Two-sided bounds on the lowest M = 0⁺ level of a two-dimensional D⁻ centre with masses 1.35 : 1

Particles 1 and 2 are electrons from different bands, with masses 1.35 and 1, and 3 is a fixed donor. They move in a continuous plane with parabolic bands and 1/r potentials. With ħ = e²/ε = 1,
H = p₁²/2.7 + p₂²/2 − 1/r₁ − 1/r₂ + 1/r₁₂,
where r₁ and r₂ are measured from particle 3.
The M = 0⁺ sector has angular momentum 0 and even parity under reflection. Its continuum starts at E∞ = −2.7, the 1s energy of the neutral donor (1, 3). Enclose its lowest level E₁, relative to the binding energy B₁ = E∞ − E₁.

Bounds and the final range are rounded outwards (lower ends down, upper ends up). Gaps, shortfalls and percentages come from the printed numbers, unless stated otherwise.

Dropping the repulsion. Removing the positive term 1/r₁₂ lowers every level and leaves the hydrogenic energies −0.675/(n₁ − ½)² − 0.5/(n₂ − ½)², of which those with both particles above 1s lie in the continuum. So E₁ ≥ −4.7000 (1s1s), E₂ ≥ −2.9223 (1s2s) and E₃ ≥ −2.7800 (1s3s). Particle 1's orbital is named first. The radial functions begin 1s ∝ exp(−2.7r₁), 1s ∝ exp(−2r₂), 2s ∝ (1 − (4/3)r₂) exp(−(2/3)r₂) and 3s ∝ (1 − 1.6r₂ + 0.32r₂²) exp(−0.4r₂).

Bazley's projection. Part of the repulsion can be put back: summed over the lowest j of these states, Cauchy–Schwarz gives 1/r₁₂ ≥ Σ |m⟩(D⁻¹)ₘₙ⟨n| with Dₘₙ = ⟨m|r₁₂|n⟩. For 1s1s, 1s2s and 1s3s,
D ≈ [0.646, −0.145, −0.0609; −0.145, 3.52, −1.12; −0.0609, −1.12, 9.51],
D⁻¹ ≈ [1.57, 0.0703, 0.0183; 0.0703, 0.298, 0.0356; 0.0183, 0.0356, 0.109],
whose diagonal keeps 58%, 75% and 73% of their mean repulsions 2.70, 0.399 and 0.150. Adding such a matrix, unrounded, to the j energies and diagonalizing gives the bounds below. States left out keep their energies, and are named in brackets where they set a bound.
j | up to | E₁ ≥ | E₂ ≥
1 | 1s1s | −3.1525 | −2.9223 (1s2s)
2 | 1s2s | −3.1462 | −2.7800 (1s3s)
3 | 1s3s | −3.1449 | −2.7409 (1s4s)
4 | 1s4s | −3.1445 | −2.7247 (1s5s)
5 | 1s5s | −3.1442 | −2.7166 (1s6s)

Temple and Lehmann. Take the bound on E₂ as ρ = −2.7166. No level lies between E₁ and ρ, so (H − E₁)(H + 2.7166) ≥ 0. Any ψ with ⟨H⟩ < −2.7166 and variance σ² then gives E₁ ≥ ⟨H⟩ − σ²/(−2.7166 − ⟨H⟩). Temple's bound uses the lowest Rayleigh–Ritz function, and Lehmann's the function that maximizes the right-hand side, among
ψ = P(Ω) exp(−2.7r₁ − 1.4r₂) + P(Ω − 1) exp(−1.8r₁ − 2r₂) + P(Ω − 1) exp(−5.9r₁ − 5.9r₂),
where each P(n) is a polynomial of degree n in r₁, r₂, r₁₂ (absent for n < 0). In a plane 1/r isn't square-integrable, so ‖Hψ‖ is finite only if the poles cancel. P is therefore restricted so that each term has the logarithmic slopes −2.7 in r₁, −2 in r₂ and 1.148… in r₁₂ at every contact where it doesn't vanish. The first that qualifies is, to three digits,
(1 − 0.6r₂ + 1.15r₁₂ − 0.689r₂r₁₂) exp(−2.7r₁ − 1.4r₂).
For φ = exp(−2.7r₁ − 1.4r₂), with θᵢ the angle at particle i,
Hφ/φ ≈ −3.68 − 0.3/r₂ + 1/r₁₂,
[H, r₁₂]φ/φ ≈ −0.870/r₁₂ + 2 cos θ₁ + 1.4 cos θ₂,
so a factor 1 + 1.15r₁₂ cancels φ's pole at r₁₂ = 0. The table gives the Ritz upper bound, that function's variance, the two lower bounds, and the gap from Lehmann to Ritz.
Ω | terms | Ritz | σ² | Temple | Lehmann | gap/B₁ | seconds
2 | 2 | −2.619 | 1.00 | – | – | – | 0.04
3 | 12 | −2.74586 | 0.0981 | −6.1 | −5.4 | 49 | 0.1
4 | 38 | −2.75301 | 0.00872 | −3.00 | −2.827 | 1.4 | 0.2
5 | 80 | −2.75402 | 0.00229 | −2.816 | −2.765 | 0.20 | 0.5
6 | 141 | −2.75428 | 8.67e-4 | −2.778 | −2.7572 | 0.054 | 1
7 | 224 | −2.75435 | 3.35e-4 | −2.7633 | −2.7557 | 0.025 | 4
Up to Ω = 2 the Ritz value exceeds −2.7166, so no lower bound is given. Interval arithmetic certifies −2.7557 ≤ E₁ ≤ −2.75435, and the upper bound gives the scale B₁ ≈ 0.05435.

What mattered for E₁. With the space at Ω = 5 restricted in one way at a time, the unrounded bounds lie this far from the unrounded Ritz value at Ω = 7, in units of B₁:
restriction | terms | Ritz above | Lehmann below
full space | 80 | 0.0061 | 0.19
without exp(−1.8r₁ − 2r₂) | 59 | 0.0077 | 0.25
without exp(−5.9r₁ − 5.9r₂) | 60 | 0.012 | 5.3
Lifting the cusp conditions, at the price of an infinite variance, takes the Ritz excess from 0.16 to 0.044 at Ω = 3 (40 terms), from 0.025 to 0.013 at Ω = 4 (75 terms) and from 0.0061 to 0.0034 at Ω = 5 (126 terms).

Lehmann's bound on E₁ at Ω = 5, with other proved values of ρ, each rounded down, and its shortfall from the upper bound −2.75435:
level that ρ bounds, and how | ρ | E₁ ≥ | shortfall/B₁
E₂, Bazley, j = 3 | −2.7409 | −2.785 | 0.56
E₂, as above | −2.7166 | −2.765 | 0.20

Uncertified moments of three trial functions for E₁:
function | Ritz, Ω = 3 | Lehmann, Ω = 3 | Ritz, Ω = 7
⟨r₁⟩ | 0.4348 | 0.4285 | 0.4287
⟨r₂⟩ | 1.519 | 1.711 | 1.801
⟨r₁₂⟩ | 1.671 | 1.846 | 1.942
⟨1/r₁₂⟩ | 1.068 | 0.9697 | 1.012

Bazley's slack. At j = 5, with an eigenvector of about 0.990 1s1s − 0.13 1s2s − 0.033 1s3s − 0.014 1s4s + …, the bound E₁ ≥ −3.1442 falls short of the best upper bound by 7.2 B₁. By the unrounded bounds, adding the single state 2s2s recovers 0.0094% of the shortfall and 2p2p 0.22%. Adding 2s3s recovers under 0.001%. These gains needn't add, and these states together recover 0.28%.

What follows. Far out, electron 2 feels no net Coulomb force, yet Ω = 3 already proves binding, and B₁ is 2.01% of |E∞|. These bounds don't exclude a second M = 0⁺ level, which would be bound by at most 0.0166. The last 3 columns show how far each lower bound falls short of the best upper one, divided by that level's scale.
k | Bₖ | no repulsion | Bazley | Lehmann
1 | 0.05435 to 0.05570 | 36 | 7.2 | 0.025